Delsarte–Yudin and Cohn–Woo three-point bounds for 10 particles on the sphere S⁶ with the Riesz repulsion 1/r⁶

N = 10 classical particles lie on the unit sphere in ℝ⁷, and r is the chord between two. The energy E sums 1/r⁶ over all 45 pairs, and E₀ is its minimum.

Bounds are rounded outwards (lower ones down, upper ones up). The percentages that pairs and triples leave or close come from the printed bounds.

With t = x·y = 1 − r²/2, a pair has f(t) = 1/(2 − 2t)³. The zonal polynomials of S⁶ are P₁ = t, P₂ = (7t² − 1)/6, P₃ = (3t³ − t)/2, P₄ = (33t⁴ − 18t² + 1)/16, … By the addition theorem, each structure factor S_k = 1 + (1/5) Σ_pairs P_k(t) is a sum of squares. For h = Σ c_k P_k,
E = 50 c₀ − 5 h(1) + Σ_pairs (f − h) + 5 Σ_(k≥1) c_k S_k,
so E₀ ≥ 50 c₀ − 5 h(1) if h ≤ f and c₁, c₂, … ≥ 0.

Where should h touch f? The uniform moments are ⟨t^j⟩ = 0, 1/7, 0, … If S₁ to S_m vanished, a particle's 9 partners would have Σ t^j = 10⟨t^j⟩ − 1 = −1, 3/7, −1, … up to j = m. Rule m, the Gauss or Radau quadrature for these sums, puts w partners at each root t of a polynomial. As f's derivatives are nonnegative, its Hermite interpolant there is an h ≤ f. Each has c_k ≥ 0, and proves E₀ ≥ 5 Σ w f. The last column is the rule's own 1 + Σ w P_(m+1)(t), which no real configuration can make negative. All entries are calculated from the unrounded t and w.
m | polynomial | t (w) | f(t) | lower bound | S_(m+1)
1 | 9t + 1 | −1/9 (9) | 0.09113 | 4.100 | −0.37
2 | (t + 1)(14t + 1) | −1 (0.38), −1/14 (8.62) | 0.01563, 0.1016 | 4.407 | 0.92
At m = 3, 7t² + 21t + 2 has a root outside (−1, 1). Rule 2 has S₄ = 1.9, S₅ = 0.43, S₆ = 1.2, S₇ = 0.74, S₈ = 1.5, and nothing negative up to k = 14, so by duality those degrees add nothing.

For an explicit h of degree 2, round the nodes to −1, −0.1, −0.1 (doubled where h is tangent). Calculated unrounded and shown to 4 decimals, f's divided differences are
order 0: 0.0156, 0.0939, 0.0939
order 1: 0.087, 0.2561
order 2: 0.1879
h = 0.0156 + 0.087(t + 1) + 0.1879(t + 1)(t + 0.1)
= 0.1214 + 0.2937t + 0.1879t²
= 0.1483 + 0.2937 P₁ + 0.1611 P₂.
Here f − h = (t + 1)(t + 0.1)² f⁽³⁾(ξ)/6 ≥ 0, h(1) = 0.6031 and E₀ ≥ 4.39.

Could real particles follow rule 2? Call its shells A, B. The polynomials ℓ_a = Σ ℓ_ak P_k that are 1 on shell a and 0 on the others are −0.0769 − 1.0769 P₁, 1.0769 + 1.0769 P₁. Sums of their products would be uniform averages, so a pair in shell c, at t, would carry 10 Σ ℓ_ak ℓ_bk P_k(t)/n_k − ℓ_a(1)δ_bc − ℓ_b(1)δ_ac triangles with the other sides a and b, where n_k = 1, 7 counts harmonics. The table uses the unrounded t and ℓ.
ab on c | Gram determinant | count
AA on A | −4 | 0.71
AB on A | −1.148 | −1.325
BB on A | −0.02 | 9.941
AA on B | −1.148 | −0.059
AB on B | −0.02 | 0.444
BB on B | 0.984 | 7.172
The count is negative for AB on A and AA on B. The count is positive, although a negative determinant forbids the triangle, for AA on A, BB on A and AB on B.

For three distinct particles x, y, z let u = x·y, v = x·z, p = y·z − uv and q = (1 − u²)(1 − v²). The zonal polynomials of the azimuths about x become Q₀ = 1, Q₁ = p, Q₂ = (6p² − q)/5, Q₃ = (8p³ − 3pq)/5, Q₄ = (80p⁴ − 48p²q + 3q²)/35, Q₅ = (24p⁵ − 20p³q + 3pq²)/7, … Averaged over triples, M_k[i, j] = 8⟨u^i v^j Q_k⟩ + ⟨u^(i+j) (1 − u²)^k⟩ is positive semidefinite, by the same addition theorem, and the Gram determinant requires q ≥ p². A semidefinite program adds this up to total degree D, and interval arithmetic verifies its bound.
D | moments | nearest shells t (w) with w > 0.06, uncertified | lower bound | seconds
4 | 10 | −1 (0.4), −0.31 (0.6), −0.05 (8) | 4.469 | 0.2
6 | 22 | −0.88 (0.5), −0.11 (4.9), −2×10⁻⁵ (3.6) | 4.5191 | 0.2
8 | 40 | −0.85 (0.4), −0.4 (0.6), −0.04 (7.8), 0.13 (0.1) | 4.5737 | 0.3
10 | 66 | −0.95 (0.3), −0.76 (0.1), −0.19 (3.1), −0.002 (5.5) | 4.5894 | 1.4
12 | 101 | −0.95 (0.3), −0.83 (0.1), −0.19 (3), −0.02 (3.7), 0.02 (1.9) | 4.5896 | 2.0
14 | 146 | −0.93 (0.4), −0.19 (3.2), −0.002 (5.2), 0.05 (0.2) | no gain | 7.7

The best of 1000 numerical descents has, numerically, 2 kinds of site (6 + 4). Its pairs lie at t = −1 (×2), −1/5 (×15), 0 (×28), where f = 0.01563, 0.07234, 0.1250. Its verified energy gives 4.5896 ≤ E₀ ≤ 4.6164. Pairs alone leave 4.5% of the upper bound. Triples close 29.6% of that at D = 4, 53.5% at D = 6, 79.6% at D = 8, 87.1% at D = 10, 87.2% at D = 12 and 87.2% at D = 14, leaving 0.58%.

At D = 6 the gain over pairs (uncertified) falls to 19% without M₁ and 38% without M₂. It stays above 95% without any one of q ≥ p², M₀ and M₃. At D = 14, S₁ to S₄ are 0.0067, 0.055, 0.96, 1.7 in the relaxed optimum and 0, 0.11, 0.86, 1.8 in the trial. On the trial, the certificate's slack comes from M₂ (over 99%) and smaller terms (under 1%). No pair's slack can exceed the gap, so interval bounds on it show that a ground state has every r in [0.69, 0.72] or [1.09, 2].